Concavity in a coupling for Rydberg atoms with blockade on a graph of six sites and 13 bonds

The bonds ⟨ij⟩ are 1–2, 1–3, 1–4, 1–5, 2–3, 2–4, 2–5, 3–4, 3–5, 3–6, 4–5, 4–6, 5–6. Each atom is 0 or 1 (excited, at energy δ), and bonded atoms are never both excited. Each allowed flip has amplitude −g. Bound the lowest eigenvalue E(δ) over the whole range given, and at its midpoint the ground-state mean O of dH/dδ, which is the number of excited sites.
  (a) g = 3; 0 ≤ δ ≤ 4
  (b) g = 1 on sites 1, 2 and 2 elsewhere; 1 ≤ δ ≤ 3
  (c) g = 1; −9 ≤ δ ≤ −3
  (d) g = 1; −6 ≤ δ ≤ −2

Bounds are rounded outwards (lower ones down, upper ones up). Percentages come from the rounded numbers as printed.

(a) No off-diagonal element is positive, so by Perron–Frobenius some ground state is nonnegative and has every symmetry. Up to the site permutations (3 4 5), (1 2) and (3 4), the amplitudes (with their weights) are ψ₁ on 000000 (1), ψ₂ on 100000 (2), ψ₃ on 001000 (3), ψ₄ on 000001 (1), ψ₅ on 100001 (2). The weight w counts the configurations that share an amplitude. H is symmetric for the squared norm Σ wψ², and ⟨H⟩ = Σ wψ(Hψ)/Σ wψ². On the amplitudes, H acts as
  (Hψ)₁ = −6ψ₂ − 9ψ₃ − 3ψ₄
  (Hψ)₂ = −3ψ₁ + δψ₂ − 3ψ₅
  (Hψ)₃ = −3ψ₁ + δψ₃
  (Hψ)₄ = −3ψ₁ + δψ₄ − 6ψ₅
  (Hψ)₅ = −3ψ₂ − 3ψ₄ + 2δψ₅

For any positive ψ, the lowest level is a weighted average of the entry-by-entry ratios Hψ/ψ, as the overlap of ψ with that nonnegative ground state shows. So the least ratio is a lower bound (Barta). Barta's bound at the two ends:
  at δ = 0, ψ = (33, 17, 12, 22, 14) gives Hψ = (−276, −141, −99, −183, −117) and E ≥ −92/11 ≥ −8.37
  at δ = 4, ψ = (60, 21, 18, 24, 10) gives Hψ = (−360, −126, −108, −144, −55) and E ≥ −6
A minimum of linear functions is concave, so in between E lies above the chord through these bounds: E ≥ −8.37 + 0.5925δ.

The trial state (12, 5, 4, 6, 3) gives
  E ≤ [−1008 − 450 − 432 − 324 − 198 + (50 + 48 + 36 + 36)δ]/(144 + 50 + 48 + 36 + 18) = (−2412 + 170δ)/296,
so −7.185 ≤ E(2) ≤ −7. The midpoint's ground state is a trial state at both ends, so E(midpoint ± s) ≤ E(midpoint) ± sO. Thus (−6 + 7)/2 ≤ O ≤ (−7 + 8.37)/2, or 0.500 ≤ O ≤ 0.685. Numerically (uncertified) E(2) ≈ −7.000 and O ≈ 0.574, so the range is 32% of |O|.

(b) Now
  (Hψ)₁ = −2ψ₂ − 6ψ₃ − 2ψ₄
  (Hψ)₂ = −ψ₁ + δψ₂ − 2ψ₅
  (Hψ)₃ = −2ψ₁ + δψ₃
  (Hψ)₄ = −2ψ₁ + δψ₄ − 2ψ₅
  (Hψ)₅ = −2ψ₂ − ψ₄ + 2δψ₅

Barta's bound at the two ends:
  at δ = 1, ψ = (52, 15, 21, 25, 10) gives Hψ = (−206, −57, −83, −99, −35) and E ≥ −103/26 ≥ −3.97
  at δ = 3, ψ = (58, 12, 19, 21, 5) gives Hψ = (−180, −32, −59, −63, −15) and E ≥ −59/19 ≥ −3.11
The chord gives E ≥ −4.4 + 0.43δ.

The trial state (8, 2, 3, 3, 1) gives
  E ≤ [−224 − 40 − 144 − 54 − 14 + (8 + 27 + 9 + 4)δ]/(64 + 8 + 27 + 9 + 2) = (−476 + 48δ)/110,
so −3.540 ≤ E(2) ≤ −3.45. The ends then give (−3.11 + 3.45) ≤ O ≤ (−3.45 + 3.97), or 0.340 ≤ O ≤ 0.520. Numerically E(2) ≈ −3.463 and O ≈ 0.426, so the range is 42% of |O|.

(c) Now
  (Hψ)₁ = −2ψ₂ − 3ψ₃ − ψ₄
  (Hψ)₂ = −ψ₁ + δψ₂ − ψ₅
  (Hψ)₃ = −ψ₁ + δψ₃
  (Hψ)₄ = −ψ₁ + δψ₄ − 2ψ₅
  (Hψ)₅ = −ψ₂ − ψ₄ + 2δψ₅

Barta's bound at the two ends:
  at δ = −9, ψ = (1, 3, 1, 6, 27) gives Hψ = (−15, −55, −10, −109, −495) and E ≥ −55/3 ≥ −18.34
  at δ = −3, ψ = (7, 11, 2, 20, 35) gives Hψ = (−48, −75, −13, −137, −241) and E ≥ −241/35 ≥ −6.89
The chord gives E ≥ −1.168 + 1.908δ, with its left end kept and its slope rounded down.

The trial state (1, 2, 0, 4, 13) gives
  E ≤ [−8 − 56 − 108 − 156 + (8 + 16 + 676)δ]/(1 + 8 + 16 + 338) = (−328 + 700δ)/363,
so −12.616 ≤ E(−6) ≤ −12.47. The ends then give (−6.89 + 12.47)/3 ≤ O ≤ (−12.47 + 18.34)/3, or 1.860 ≤ O ≤ 1.957. Numerically E(−6) ≈ −12.479 and O ≈ 1.926, so the range is 5.0% of |O|.

(d) Now
  (Hψ)₁ = −2ψ₂ − 3ψ₃ − ψ₄
  (Hψ)₂ = −ψ₁ + δψ₂ − ψ₅
  (Hψ)₃ = −ψ₁ + δψ₃
  (Hψ)₄ = −ψ₁ + δψ₄ − 2ψ₅
  (Hψ)₅ = −ψ₂ − ψ₄ + 2δψ₅

Barta's bound at the two ends:
  at δ = −6, ψ = (3, 8, 1, 15, 47) gives Hψ = (−34, −98, −9, −187, −587) and E ≥ −587/47 ≥ −12.49
  at δ = −2, ψ = (22, 25, 7, 43, 57) gives Hψ = (−114, −129, −36, −222, −296) and E ≥ −296/57 ≥ −5.20
The chord gives E ≥ −1.555 + 1.8225δ.

The trial state (1, 2, 0, 4, 9) gives
  E ≤ [−8 − 40 − 76 − 108 + (8 + 16 + 324)δ]/(1 + 8 + 16 + 162) = (−232 + 348δ)/187,
so −8.845 ≤ E(−4) ≤ −8.68. The ends then give (−5.2 + 8.68)/2 ≤ O ≤ (−8.68 + 12.49)/2, or 1.740 ≤ O ≤ 1.905. Numerically E(−4) ≈ −8.689 and O ≈ 1.852, so the range is 8.9% of |O|.